Five quantum particles joined as a network of 7 bonds: bounds from springs

Five distinguishable particles of mass 1, except that numbers 1 and 2 have mass 2, move in the one-dimensional continuum at zero total momentum. They are bonded along 13, 14, 15, 23, 24, 25, 35, and H = Σpᵢ²/2mᵢ + Σ_bonds v(r), with ħ = 1. Bound the ground-state energy E for v = √r and v = r.

Bounds are rounded outwards (lower ones down, upper ones up), and the constants in their formulas in the safe direction; error margins can move even an exact value by one in its last digit. Percentages come from the printed numbers.

If the kinetic energy is at least Σap², with each p conjugate to its bond, then E is at least the sum of the lowest levels e(a) of ap² + v. The naive split divides each particle's 1/2m equally among its bonds. Any springs kr²/2 on the bonds give a split that wastes nothing: if their ground state has ⟨r²⟩ = (1/2)D on a bond, then a = kD²/2 and p = Σₗ⟨rₗ·r⟩pₗ/⟨r²⟩ (optimized Hall–Post). In the tables D, a and e are rounded down in turn, and sums count each bond of a row. For k = 1 the normal modes' z = ω² solve (2z − 3)(z − 2)(2z − 7)(z − 4) = 0, and are 1.50, 2, 3.50, 4, so Σω = ΣD ≈ 6.510.
bonds | naive a | D | a
13, 15, 23, 25 | 1/12 + 1/6 = 1/4 | 0.883780 | 0.390533
14, 24 | 1/12 + 1/4 = 1/3 | 0.987333 | 0.487413
35 | 1/6 + 1/6 = 1/3 | 0.999999 | 0.499999

For v = √r, scaling gives e(a) ≥ 1.05961 a^(1/5). The best springs obey k ∝ 1/D^(3/4), solved by iteration (0.04 s) and rounded.
bond | naive e | e at k = 1 | tuned k | D | a | e
13 (×4) | 0.8030 | 0.877965 | 1 | 0.89394 | 0.39956 | 0.881987
14 (×2) | 0.8505 | 0.917752 | 0.9 | 1.03279 | 0.47999 | 0.914939
35 | 0.8505 | 0.922443 | 0.9 | 1.02597 | 0.47367 | 0.912517
Summing over bonds gives E ≥ 5.7635 (naive), 6.269807 (k = 1) and 6.270343 (tuned k). Parabolas α + 0.866 kr²/2 that touch v lie above it, so envelope theory gives Σα + (1/2)Σω ≤ 4.4386 + 3.1791 × √0.866, and E ≤ 7.3971. A Gaussian with variances sD has ⟨H⟩ ≤ 0.79478/s + 5.6830 s^(1/4), so E ≤ 6.3247 at s = 0.628. Write it as exp(−ρ²/4s). Any function of this hyperradius ρ sees at most −0.79478∇² + 4.2179 √ρ in 4 dimensions, the operator that reproduces those terms, so E ≤ 6.3023. A sum of 50 Gaussians reaches 6.2908 (8.8 s).
Thus 6.270343 ≤ E ≤ 6.2908. Relative to the best upper bound, the three splits fall short by 8.4%, 0.33% and 0.33%, and the envelope misses by 18%. Tuning the springs closes 3% of the gap left at k = 1.

For v = r, scaling gives e(a) ≥ 1.01879 a^(1/3). The best springs obey k ∝ 1/√D, solved by iteration (0.04 s) and rounded.
bond | naive e | e at k = 1 | tuned k | D | a | e
13 (×4) | 0.6417 | 0.744681 | 1 | 0.889797 | 0.395869 | 0.748057
14 (×2) | 0.7063 | 0.801771 | 0.94 | 1.013788 | 0.483050 | 0.799371
35 | 0.7063 | 0.808613 | 0.94 | 1.015346 | 0.484535 | 0.800189
Summing over bonds gives E ≥ 4.6857 (naive), 5.390879 (k = 1) and 5.391159 (tuned k). Parabolas α + 1.71 kr²/2 that touch v lie above it, so envelope theory gives Σα + (1/2)Σω ≤ 2.1028 + 3.2098 × √1.71, and E ≤ 6.3002. A Gaussian with variances sD has ⟨H⟩ ≤ 0.80245/s + 5.4213 √s, so E ≤ 5.4198 at s = 0.444. Functions of its hyperradius see at most −0.80245∇² + 2.8838 ρ in 4 dimensions, so E ≤ 5.4074. A sum of 50 Gaussians reaches 5.4017 (7.9 s).
Thus 5.391159 ≤ E ≤ 5.4017. Relative to the best upper bound, the three splits fall short by 13%, 0.20% and 0.20%, and the envelope misses by 17%. Tuning the springs closes 3% of the gap left at k = 1.